The best order of 8 unequal line charges in a linear harmonic trap

8 classical particles move on the x axis: 7 of kind A (charge q = 1, trap energy 0.5x² + 0.1x) and 1 of kind B (charge q = 4, trap energy 2x² − 0.8x). A pair at distance r adds −qq′ ln r. Find the order in the ground state, and enclose its energy E₀.

Bounds, including the cost of other orders, are rounded outwards (lower ones down, upper ones up), and the closest rival's energy down and its slack up. Percentages come from the printed bounds.

In a fixed order each pair energy is convex in x′ − x, so it lies above its tangent at trial positions, a constant force qq′/r. The particles then decouple. With G the net force on one from the others and the linear term, minimizing kx²/2 − Gx, where k = q, gives E ≥ E_trial − Σ (kx − G)²/(2k) for that whole order. Take AAAAAAAB at −3.7, −2.8, −2, −1.3, −0.6, 0.1, 0.8, 2.4. For each later particle, a row gives the distance, the pair energy and the force on that particle.
A₁ | 0.9, 0.1054, 1.111 | 1.7, −0.5306, 0.588 | 2.4, −0.8755, 0.417 | 3.1, −1.1314, 0.323 | 3.8, −1.335, 0.263 | 4.5, −1.5041, 0.222 | 6.1, −7.2332, 0.656
A₂ | 0.8, 0.2231, 1.25 | 1.5, −0.4055, 0.667 | 2.2, −0.7885, 0.455 | 2.9, −1.0647, 0.345 | 3.6, −1.2809, 0.278 | 5.2, −6.5946, 0.769
A₃ | 0.7, 0.3567, 1.429 | 1.4, −0.3365, 0.714 | 2.1, −0.7419, 0.476 | 2.8, −1.0296, 0.357 | 4.4, −5.9264, 0.909
A₄ | 0.7, 0.3567, 1.429 | 1.4, −0.3365, 0.714 | 2.1, −0.7419, 0.476 | 3.7, −5.2333, 1.081
A₅ | 0.7, 0.3567, 1.429 | 1.4, −0.3365, 0.714 | 3, −4.3944, 1.333
A₆ | 0.7, 0.3567, 1.429 | 2.3, −3.3316, 1.739
A₇ | 1.6, −1.88, 2.5
particle | G | kx | slack
A₁ | −3.68 | −3.7 | 0.00020
A₂ | −2.753 | −2.8 | 0.0011
A₃ | −2.147 | −2 | 0.011
A₄ | −1.287 | −1.3 | 8.5×10⁻⁵
A₅ | −0.655 | −0.6 | 0.0015
A₆ | −0.041 | 0.1 | 0.0099
A₇ | 0.876 | 0.8 | 0.0029
B₈ | 9.787 | 9.6 | 0.0044
The rows' pair energies sum to −12.5044 − 9.9111 − 7.6777 − 5.955 − 4.3742 − 2.9749 − 1.88, and the trap adds 22.7650. The minimum for AAAAAAAB is therefore in [−22.544, −22.512].

trial for AAAAAAAB | lower | upper | gap/(Σ_pairs qq′)
equal spacing 0.9 from −4.05, matched to the equilibrium | −29.1 | −20.8 | 17%
equilibrium rounded to 0.1 | −22.544 | −22.512 | 0.065%
equilibrium rounded to 0.01 | −22.52009 | −22.51917 | 0.0019%
equilibrium rounded to 0.001 | −22.5193243 | −22.5193156 | 1.8×10⁻⁵%
Here Σ_pairs qq′ = 49.

The closest rival, AAAAAABA, taken at −3.7, −2.8, −2, −1.3, −0.6, 0.2, 1.7, 3.4, has the unbalanced forces 0.023, 0.056, −0.125, 0.071, 0.181, −0.318, 0.097, 0.116, so it can't go below its energy less its slack, −22.161 − 0.088 = −22.249. Certifying all 8 orders at their equilibria, in interval arithmetic, took 0.03 s.
rank | order | spacings | E, at least
1 | AAAAAAAB | 0.90, 0.77, 0.72, 0.69, 0.70, 0.73, 1.61 | −22.5193177
2 | AAAAAABA | 0.90, 0.78, 0.72, 0.71, 0.73, 1.56, 1.74 | −22.175
3 | AAAAABAA | 0.91, 0.78, 0.74, 0.74, 1.54, 1.54, 0.94 | −21.640
4 | AAAABAAA | 0.91, 0.80, 0.78, 1.55, 1.45, 0.80, 0.91 | −20.98
5 | AAABAAAA | 0.93, 0.84, 1.60, 1.40, 0.74, 0.78, 0.90 | −20.21
6 | AABAAAAA | 0.97, 1.70, 1.38, 0.71, 0.72, 0.77, 0.89 | −19.32
7 | ABAAAAAA | 1.90, 1.39, 0.70, 0.69, 0.71, 0.76, 0.89 | −18.26
8 | BAAAAAAA | 1.42, 0.70, 0.67, 0.68, 0.70, 0.76, 0.89 | −16.94
The first equilibrium's energy is at most −22.5193176. So −22.5193177 ≤ E₀ ≤ −22.5193176, and the ground state is AAAAAAAB. Any other order costs at least 0.34 more, about 0.69% of Σ_pairs qq′.